Stability against breakup of a biexciton with hole mass 1.5 and electron mass 1 in a plane

Four point charges move in a continuous plane, with H = Σ pᵢ²/2mᵢ + Σᵢ<ⱼ qᵢqⱼ/rᵢⱼ and ħ = 1. Particles 1 to 4 have charges +1, +1, −1, −1 and masses 1.5, 1.5, 1, 1. E is the bottom of the spectrum, at zero total momentum, with identical particles symmetric in space. Labels such as 13 name groups of particles. Is there a bound state, and by how much?

All bounds are rounded outwards (lower ones down, upper ones up), with T and the required −V rounded up. Percentages come from the printed numbers and, except the first trial function's, are rounded down.

By the HVZ theorem the continuum starts at the lowest breakup into two fragments. A trial energy proves binding only against lower bounds on those. A fragment with no attraction counts as 0, and a pair with attraction −g/r and ν = 1/mᵢ + 1/mⱼ has −2g²/ν. Triples are bounded below by a verified local energy (Barta) or by their pairs. Upper bounds come from Gaussians or from their own breakups. Rounded outwards:
13, 14, 23, 24: g = 1, ν = 5/3, energy −1.2
123, 124: [−1.36635, −1.35622], at least 13% below its pair 13
134, 234: [−1.35096, −1.33978], at least 11% below its pair 13

The breakups, up to symmetry, are:
fragments | their charges | energy
13 + 24 | 0, 0 | −2.4
123 + 4 | +1, −1 | [−1.36635, −1.35622]
134 + 2 | −1, +1 | [−1.35096, −1.33978]
12 + 34 | +2, −2 | 0
The lowest is 13 + 24.

A first trial function is exp(−Σ aᵢⱼrᵢⱼ²), with a₁₃ = a₁₄ = a₂₃ = a₂₄ = 0.24 and the rest zero. Its kinetic energy is Σaν ≈ (4 × 0.24 × 5/3) ≈ 1.600. Each ⟨1/r⟩ is √(2π/Ω), where Ω is the pair's resistance in a network of conductances aᵢⱼ: Ω₁₂ = 4.167, Ω₁₃ = Ω₁₄ = Ω₂₃ = Ω₂₄ = 3.125, Ω₃₄ = 4.167. The potential energy is 1.228 − 4 × 1.418 + 1.228 ≈ −3.216. The total, about −1.616, is 33% short of −2.40000.

Sums of such Gaussians, symmetrized and with every aᵢⱼ locally optimized as a random search adds terms, under a growing cap on their widths, give in ball arithmetic the upper bounds U. Margins are relative, and rounded down.
Gaussians | U | margin below −2.40000 | seconds
1 | −2.174 | −9.42% | 0.03
3 | −2.492 | 3.83% | 0.08
8 | −2.607 | 8.62% | 0.3
20 | −2.63321 | 9.71% | 1
60 | −2.63717 | 9.88% | 2.9
200 | −2.63741 | 9.89% | 10

U first passes −2.40000 with three Gaussians. The system is bound, by at least 0.237. A separate splitting of H into triples gives E ≥ −3.0889, so the binding energy is at most 0.689.

In the last trial state (⟨1/r⟩ is rounded so as to raise the energy, and ⟨r⟩ is uncertified):
pairs | qᵢqⱼ | ⟨1/r⟩ | ⟨r⟩ | ⟨r⟩ of the pair alone
12 | +1 | 1.0433 | 1.46 | –
13, 14, 23, 24 | −1 | 1.8373 | 1.14 | 0.833
34 | +1 | 1.0315 | 1.52 | –
Its potential energy is thus V ≤ −5.2744, and its kinetic energy is found to be T ≤ 0.81310/m₁ + 0.81310/m₂ + 0.77665/m₃ + 0.77665/m₄. For other masses the same state, best dilated, gives E ≤ −V²/(4T). That proves binding if it's below each breakup whose fragments don't have opposite charges, since a 1/r tail binds any that do. For example:
change | T | E ≤ | those breakups ≥ | verdict
m₁ × 0.8 | 2.7730 | −2.5080 | −2.2910 (13 + 24) | bound
m₁ × 1.25 | 2.5291 | −2.7499 | −2.5044 (13 + 24) | bound
m₃ × 0.8 | 2.8316 | −2.4561 | −2.2435 (13 + 24) | bound
m₃ × 1.25 | 2.4822 | −2.8018 | −2.5637 (13 + 24) | bound
m₁ and m₂ × 0.8 | 2.9085 | −2.3912 | −2.1819 (13 + 24) | bound
m₁ and m₂ × 1.25 | 2.4207 | −2.8730 | −2.6087 (13 + 24) | bound
m₃ and m₄ × 0.8 | 3.0258 | −2.2985 | −2.0870 (13 + 24) | bound
m₃ and m₄ × 1.25 | 2.3268 | −2.9890 | −2.7273 (13 + 24) | bound
At the original masses it's enough that −V ≥ 5.0319 > √(4 × 2.6375 × 2.40000). The repulsions add up to at most 2.075 and can only raise thresholds, so they could all be 11% stronger.